Certified bond orders and spin correlations of a Möbius ladder with 4 rungs in the Hubbard model

The eight sites have one orbital each, and the 12 bonds are 1–2–…–8, 1–5, 1–8, 2–6, 3–7 and 4–8. The Hamiltonian is H = −t Σ hᵢⱼ + U Σ nᵢ↑nᵢ↓, where hᵢⱼ = Σσ (c†ᵢσ cⱼσ + h.c.) hops along a bond. Here t = 1 and U = 4, so energies are in units of t.

Consider the lowest state of this finite lattice model with 10 electrons and total spin S = Sᶻ = 0, or the equal mixture if there are several. We bound its expectation values of seven local operators X, such as h₁₂, n₁↑n₁↓ and S₁·S₂. A bond's order is ⟨hᵢⱼ⟩/2.

Bounds are rounded outwards (lower ones down, upper ones up). Ratios and percentages come from the printed numbers.

The one-electron levels are −3, −1 (twice), −0.414 (twice), 1 and 2.414 (twice), so 10 free electrons close a shell below a gap of 1.414. A Lanczos vector of spin 0 over 3136 determinants shows that the lowest singlet has ⟨H⟩ ≤ −0.5107, against 0.7854 for the best determinant found, a correlation energy of 1.2961. So that singlet's ⟨X⟩ lies between the least and greatest values over all moments that obey its ceiling on ⟨H⟩, make ⟨A†B⟩ a positive semidefinite matrix, and have ⟨A†Z⟩ = 0 for Z = Σnᵢ − 10 and the total Sᶻ and S⁺. They are also invariant under spin rotations and the 16 permutations of the sites that preserve H. A and B run over 1, cᵢσ, nᵢ, nᵢ↑nᵢ↓, cᵢ↑cᵢ↓ and the spins Sᵢ and the families below, together with adjoints, spin-rotated images and i ↔ j.

level | added | moments | ⟨H⟩ ≥ | room under the ceiling | room/correlation energy | seconds for all X
1 | nᵢ↓cᵢ↑ on the 8 sites | 34 | −1.0844 | 0.5737 | 44% | 0.6
2 | Sᶻᵢcⱼ↑ + S⁻ᵢcⱼ↓ on the 12 bonds; Sᶻᵢcₖ↑ + S⁻ᵢcₖ↓ on the 16 pairs i, k two bonds apart | 154 | −0.6131 | 0.1024 | 7.9% | 3.3
3 | nᵢcⱼ↑ on the 12 bonds; c†ⱼ↓cᵢ↑cᵢ↓ on the 12 bonds; c†c and cc on all 28 pairs (the D, Q and G conditions) | 381 | −0.5696 | 0.0589 | 4.5% | 14
4 | stationarity conditions, ⟨[H, A†B]⟩ = 0, true of any eigenstate, for A and B of the form cᵢ↑ or nᵢ↓cᵢ↑ | 381 | −0.5693 | 0.0586 | 4.5% | 13

Each end of each interval on ⟨X⟩ has its own verified certificate.

X | free electrons | level 1 | level 2 | level 3 | level 4 | symmetry-averaged trial state
h₁₂ | 1.207 | [0.60, 1.17] | [0.952, 1.127] | [0.985, 1.115] | [1.009, 1.086] | 1.072
h₁₅ | 0.500 | [0.28, 1.13] | [0.437, 0.627] | [0.456, 0.581] | [0.466, 0.568] | 0.498
h₁₂ − h₁₅ | 0.707 | [−0.50, 0.81] | [0.34, 0.66] | [0.418, 0.635] | [0.445, 0.613] | 0.574
n₁↑n₁↓ | 0.391 | [0.263, 0.341] | [0.291, 0.329] | [0.2971, 0.3252] | [0.3056, 0.3170] | 0.3143
S₁·S₂ | −0.137 | [−0.55, 0.39] | [−0.232, −0.163] | [−0.219, −0.178] | [−0.213, −0.181] | −0.201
S₁·S₄ | −0.004 | [−0.55, 0.39] | [−0.043, 0.050] | [−0.029, 0.031] | [−0.028, 0.030] | 0.006
S₁·S₅ | −0.023 | [−0.55, 0.55] | [−0.141, 0.029] | [−0.098, 0.011] | [−0.097, 0.010] | −0.035

Level 1 proves that the interaction lowers ⟨n₁↑n₁↓⟩. Level 2 proves that ⟨h₁₂⟩ > ⟨h₁₅⟩ and that the interaction lowers ⟨S₁·S₂⟩. No level proves that the spins on sites 1 and 4 are ferromagnetically correlated or that the interaction lowers ⟨S₁·S₅⟩, as in the trial state. Subtracting level 4's intervals of h₁₂ and h₁₅ would give [0.441, 0.620], 1.07 times as wide as bounding the difference itself. Stationarity narrows the intervals by 2% for S₁·S₅ up to 59% for n₁↑n₁↓.

A worse trial state raises the ceiling. At level 3 the interval for h₁₅ then grows like this:

ceiling raised by | room | interval | width/√room
0 | 0.0589 | [0.456, 0.581] | 0.52
0.06 | 0.1189 | [0.433, 0.618] | 0.54
0.2 | 0.2589 | [0.393, 0.688] | 0.58
0.9 | 0.9589 | [0.243, 0.948] | 0.72

From the first row to the third, the width goes as the room to the power 0.58.